Ising network of six spins with a mode that reaches two spins

With Pauli matrices X, Y, Z, and no cut-off on the quanta, whose energy is the unit,
H = h + a†a + gV(a + a†), g = 0.5,
h = 0.5(X₁ + X₂ + X₃ + X₄ + X₅ + X₆) + 0.5(Z₁Z₂ + Z₁Z₆ + Z₂Z₃ + Z₃Z₄ + Z₃Z₅ + Z₃Z₆ + Z₄Z₅),
V = Z₃ + Z₄.
Enclose the lowest energy E.

Bounds are rounded outwards (lower ones down, upper ones up). Gaps come from the printed numbers.

h has the lowest level −3.875. With |A|² = A†A, dropping |a + gV|² leaves h − 0.25V² ≥ −4.415, where
V² = 2 + 2Z₃Z₄.
The bound ignores the commutators
C = [h, V] = −i(Y₃ + Y₄),
D = [V, C] = −2(X₃ + X₄),
C†C = 2 + 2Y₃Y₄.

Eigenstates have ⟨[H, Va]⟩ = ⟨(C − V)a − gV²⟩ = 0. Adding cg times this and its adjoint turns the square into |a + g(1 − c)V − gcC|², and leaves h − g²[(1 + c²)V² − c(1 − c)D + c²C†C]. Its lowest level, a lower bound on E for any c, is at least −4.386 at c = 0.05, −4.367 at 0.1, −4.359 at 0.15, −4.360 at 0.2 and −4.372 at 0.25 (near the best of eleven values tried, 20 ms in all). For c = 0.15 the operator is
h − 0.255625V² + 0.031875D − 0.005625C†C = −0.5225 + 0.5(X₁ + X₂ + X₅ + X₆) + 0.43625(X₃ + X₄) + 0.5(Z₁Z₂ + Z₁Z₆ + Z₂Z₃ + Z₃Z₅ + Z₃Z₆ + Z₄Z₅) − 0.01125(Y₃Y₄ + Z₃Z₄).

The adiabatic bound works with the coordinate q = (a + a†)/2 instead. The zero-point energy of an oscillator of frequency κ gives a†a ≥ (1 − κ²)q² − (1 − κ)/2, and what is left can be minimized at each q. The lowest level of h + qV is concave in q, so it lies above its chords, and its slope is at most 2 in size. At q = 0, ±0.2, …, ±1.2 it is at least −3.876, −3.973, −4.2, −4.5, −4.838, −5.198, −5.569. With κ = 0.25 the worst piece is −3.398 − 1.8q + 0.9375q² − 0.375, at q ≈ 0.960, so E ≥ −4.637. A finer and wider grid gives −4.636 at κ = 0.25, and a coherent state at q = 0.9 gives E ≤ −4.205.

Ritz gives −4.096 with 1 quantum, −4.210 with 2, −4.2734 with 4 and −4.2783734 with 8. From below, E ≥ x if every 64×64 pivot Fₙ = h + n − x − (n + 1)g²VFₙ₊₁⁻¹V is positive, where a completed square shows Fₙ ≥ n/2 for large n. With that and Ritz at 17 quanta, E is in [−4.2783760, −4.2783759] (80 ms). Relative to the shift from h's level (≈ 0.403) the gaps are 34% (square), 20% (commutator) and 89% (adiabatic).

uncertified means | h | V² | D | C†C
lowest level at c = 0 | −3.69 | 2.88 | 2.70 | 1.91
at c = 0.15 | −3.65 | 3.03 | 2.52 | 1.90
Ritz state, with ⟨a†a⟩ ≈ 0.62 | −3.54 | 3.16 | 2.07 | 2.09

As g varies, with the lower bounds on the left:
g | square | commutator (c) | adiabatic (κ) | E | coherent state
0.125 | −3.898 | −3.893 (0.2) | −3.918 (0.92) | [−3.888, −3.887] | −3.875
0.25 | −3.974 | −3.954 (0.2) | −4.043 (0.7) | [−3.932, −3.931] | −3.875
0.375 | −4.131 | −4.089 (0.2) | −4.267 (0.45) | [−4.037, −4.036] | −3.916
0.5 | −4.415 | −4.359 (0.15) | −4.636 (0.25) | [−4.279, −4.278] | −4.205
0.75 | −5.465 | −5.418 (0.1) | −5.819 (0.1) | [−5.358, −5.357] | −5.345
1 | −7.126 | −7.096 (0.05) | −7.541 (0.05) | [−7.059, −7.058] | −7.055